Concavity in a coupling for two bosons and an impurity on a triangle

The bonds ⟨ij⟩ are 1–2, 1–3, 2–3. Two bosons hop with amplitude −t and an impurity with −t′. Two bosons on one site have energy U, and each boson on the impurity's site adds V. Bound the lowest eigenvalue E(V) over the whole range given, and at its midpoint the ground-state mean O of dH/dV, which is the number of bosons on the impurity's site.
  (a) t = 1; t′ = 4; U = 2; −4 ≤ V ≤ 2
  (b) t = 2; t′ = 1; U = 4; −5 ≤ V ≤ −3
  (c) t = 3; t′ = 3; U = −4; −2 ≤ V ≤ 0
  (d) t = 3; t′ = 1; U = −8; 0 ≤ V ≤ 4

Bounds are rounded outwards (lower ones down, upper ones up). Percentages come from the rounded numbers as printed.

(a) Let ψ depend on the particles' sites, in the order named. No off-diagonal element is positive, so by Perron–Frobenius some ground state is nonnegative and has every symmetry. Up to the site permutations (1 2 3) and (1 2), and exchanging the bosons, the amplitudes (with their weights) are ψ₁ on [1,1,1] (3), ψ₂ on [1,1,2] (6), ψ₃ on [1,2,1] (12), ψ₄ on [1,2,3] (6). The weight w counts the configurations that share an amplitude. H is symmetric for the squared norm Σ wψ², and ⟨H⟩ = Σ wψ(Hψ)/Σ wψ². On the amplitudes, H acts as
  (Hψ)₁ = (2 + 2V)ψ₁ − 8ψ₂ − 4ψ₃
  (Hψ)₂ = −4ψ₁ − 2ψ₂ − 2ψ₃ − 2ψ₄
  (Hψ)₃ = −ψ₁ − ψ₂ + (−5 + V)ψ₃ − 5ψ₄
  (Hψ)₄ = −2ψ₂ − 10ψ₃

For any positive ψ, the lowest level is a weighted average of the entry-by-entry ratios Hψ/ψ, as the overlap of ψ with that nonnegative ground state shows. So the least ratio is a lower bound (Barta). Barta's bound at the two ends:
  at V = −4, ψ = (56, 33, 53, 41) gives Hψ = (−812, −478, −771, −596) and E ≥ −771/53 ≥ −14.55
  at V = 2, ψ = (33, 42, 50, 57) gives Hψ = (−338, −430, −510, −584) and E ≥ −584/57 ≥ −10.25
A minimum of linear functions is concave, so in between E lies above the chord through these bounds: E ≥ −11.686 + 0.716V, with its left end kept and its slope rounded down.

The trial state (10, 9, 13, 12) gives
  E ≤ [−3120 − 5832 − 22464 − 10656 + (600 + 2028)V]/(300 + 486 + 2028 + 864) = (−42072 + 2628V)/3678,
so −12.402 ≤ E(−1) ≤ −12.15. The midpoint's ground state is a trial state at both ends, so E(midpoint ± s) ≤ E(midpoint) ± sO. Thus (−10.25 + 12.15)/3 ≤ O ≤ (−12.15 + 14.55)/3, or 0.633 ≤ O ≤ 0.800. Numerically (uncertified) E(−1) ≈ −12.154 and O ≈ 0.714, so the range is 23% of |O|.

(b) Now
  (Hψ)₁ = (4 + 2V)ψ₁ − 2ψ₂ − 8ψ₃
  (Hψ)₂ = −ψ₁ + 3ψ₂ − 4ψ₃ − 4ψ₄
  (Hψ)₃ = −2ψ₁ − 2ψ₂ + (−3 + V)ψ₃ − 3ψ₄
  (Hψ)₄ = −4ψ₂ − 6ψ₃

Barta's bound at the two ends:
  at V = −5, ψ = (47, 18, 38, 23) gives Hψ = (−622, −237, −503, −300) and E ≥ −503/38 ≥ −13.24
  at V = −3, ψ = (55, 31, 56, 41) gives Hψ = (−620, −350, −631, −460) and E ≥ −350/31 ≥ −11.30
The chord gives E ≥ −8.39 + 0.97V.

The trial state (13, 6, 12, 8) gives
  E ≤ [−2184 − 2700 − 14112 − 4608 + (1014 + 1728)V]/(507 + 216 + 1728 + 384) = (−23604 + 2742V)/2835,
so −12.270 ≤ E(−4) ≤ −12.19. The ends then give (−11.3 + 12.19) ≤ O ≤ (−12.19 + 13.24), or 0.890 ≤ O ≤ 1.050. Numerically E(−4) ≈ −12.196 and O ≈ 0.973, so the range is 16% of |O|.

(c) Now
  (Hψ)₁ = (−4 + 2V)ψ₁ − 6ψ₂ − 12ψ₃
  (Hψ)₂ = −3ψ₁ − 7ψ₂ − 6ψ₃ − 6ψ₄
  (Hψ)₃ = −3ψ₁ − 3ψ₂ + (−6 + V)ψ₃ − 6ψ₄
  (Hψ)₄ = −6ψ₂ − 12ψ₃

Barta's bound at the two ends:
  at V = −2, ψ = (56, 44, 39, 35) gives Hψ = (−1180, −920, −822, −732) and E ≥ −274/13 ≥ −21.08
  at V = 0, ψ = (44, 44, 35, 35) gives Hψ = (−860, −860, −684, −684) and E ≥ −215/11 ≥ −19.55
The chord gives E ≥ −19.55 + 0.765V.

The trial state (12, 11, 9, 9) gives
  E ≤ [−7992 − 14586 − 19116 − 9396 + (864 + 972)V]/(432 + 726 + 972 + 486) = (−51090 + 1836V)/2616,
so −20.315 ≤ E(−1) ≤ −20.23. The ends then give (−19.55 + 20.23) ≤ O ≤ (−20.23 + 21.08), or 0.680 ≤ O ≤ 0.850. Numerically E(−1) ≈ −20.243 and O ≈ 0.732, so the range is 23% of |O|.

(d) Now
  (Hψ)₁ = (−8 + 2V)ψ₁ − 2ψ₂ − 12ψ₃
  (Hψ)₂ = −ψ₁ − 9ψ₂ − 6ψ₃ − 6ψ₄
  (Hψ)₃ = −3ψ₁ − 3ψ₂ + (−4 + V)ψ₃ − 4ψ₄
  (Hψ)₄ = −6ψ₂ − 8ψ₃

Barta's bound at the two ends:
  at V = 0, ψ = (35, 35, 22, 22) gives Hψ = (−614, −614, −386, −386) and E ≥ −193/11 ≥ −17.55
  at V = 4, ψ = (23, 48, 21, 29) gives Hψ = (−348, −755, −329, −456) and E ≥ −755/48 ≥ −15.73
The chord gives E ≥ −17.55 + 0.455V.

The trial state (5, 8, 4, 5) gives
  E ≤ [−1560 − 6288 − 3600 − 2400 + (150 + 192)V]/(75 + 384 + 192 + 150) = (−13848 + 342V)/801,
so −16.640 ≤ E(2) ≤ −16.43. The ends then give (−15.73 + 16.43)/2 ≤ O ≤ (−16.43 + 17.55)/2, or 0.350 ≤ O ≤ 0.560. Numerically E(2) ≈ −16.440 and O ≈ 0.453, so the range is 46% of |O|.